Ground-state energy of a 1:2:1 mixture of point ions with Z = 1, 4 and 6 in 2 dimensions

Classical point ions of the species P, Q and R, with charges Z = 1, 4 and 6, fill a plane in the proportions 1:2:1. The pair energy is Z_i Z_j/r. A rigid background of charge density −1 neutralizes them, so a formula unit takes the area 15. Bound E₀, the infimum of the energy per formula unit PQ₂R over all periodic arrangements, with any cell.

Bounds are rounded outwards (lower ones down, upper ones up). Gaps and other differences come from the printed bounds.

Write 1/r = ∫ exp(−τr²) dτ/√(πτ). Each Gaussian is nonnegative and so is its transform, so it contributes at least the larger of 0 and ½[15π/τ − 69], from the mean density and ΣZ² = 69, before the background removes the first term. They cross at τ = (5/23)π. Integrating gives Onsager's smearing bound, E₀ ≥ −2 × 69 × √(5/23) ≥ −64.35.

Neutral crystals can coexist as thick slabs, and their energies add. The table gives Ewald energies per particle. It has the pure crystals and the best compounds tried (overall or for this composition), whose free parameters are tuned within a range.
formula | structure type | if unmixed | change | value, at most
P | triangular | – | – | −1.960515
Q | triangular | – | – | −15.684126
R | triangular | – | – | −28.813579
PR | checkerboard | −15.387047 | −0.081 | −15.467847
P₂Q | double rows (b/a = 2.63) | −6.535052 | −0.042 | −6.576806
P₂R | double rows (b/a = 2.41) | −10.911536 | −0.083 | −10.994914
P₂R | centred honeycomb | −10.911536 | −0.067 | −10.978676
P₄Q | squares in squares | −4.705237 | −0.030 | −4.735027
P₄R | squares in squares | −7.331128 | −0.067 | −7.397863
P₆R | triangles in triangles | −5.796667 | −0.052 | −5.849015
The lowest combination with the right composition is 2 Q + PR, with E ≤ −62.3039. Here PR is p4mm with a = 2.646, P at (0, 0), R at (1/2, 1/2).

More generally, replace each pair energy by a smooth h_ij(r) that is no larger. If the matrix of Fourier transforms ĥ_ij(k) is positive semidefinite, the sum of h over all pairs and self-pairs is a sum of squares over k, so keeping k = 0 alone gives E₀ ≥ [Σ n_i n_j ∫(h_ij − v_ij)/15 − Σ n_i h_ii(0)]/2, where n = 1, 2, 1 and v_ij is the true pair energy. A semidefinite program takes h_ij as a Gaussian-smoothed pair energy plus a polynomial in r² times a Gaussian, and interval arithmetic verifies it. Its dual is the relaxed optimum, a set of neighbour shells (uncertified, and counted only above 0.02 neighbours) that no crystal need have. The table has the nearest shell of the pairs with R. Gaps are relative to the size of the upper bound.
method | R around P | R around Q | R around R | lower bound | gap | seconds (per Gaussian width)
Gaussians | – | – | – | −64.35 | 3.3% | –
degree 3 | 1.4 at 1.88 | 3.09 at 2.48 | – | −62.410 | 0.17% | 1.5
degree 7 | 2.79 at 1.87 | 2.19 at 2.40 | 0.82 at 2.68 | −62.3219 | 0.029% | 2.1
degree 15 | 2.85 at 1.86 | 2.17 at 2.39 | 0.64 at 2.65 | −62.3155 | 0.019% | 4.6
degree 25 | 2.85 at 1.86 | 2.15 at 2.39 | 0.66 at 2.64 | −62.3153 | 0.018% | 8.9
So −62.3153 ≤ E₀ ≤ −62.3039. For comparison, Q has 6 Q around Q at 2.15; PR has 4 P around P at 2.65, 4 R around P at 1.87 and 4 R around R at 2.65.

Do the species mix? For one species with Z = 1 at density 1, the same method proves an energy ε of at least −1.9605158 per particle. By scaling, a fully separated state, whatever its crystals, has E ≥ Σ n Z^(3/2) ε ≥ −62.1424, and the pure crystals above give E ≤ −62.1423. The combination above is lower, so mixing saves between 0.1615 and 0.173 per formula unit.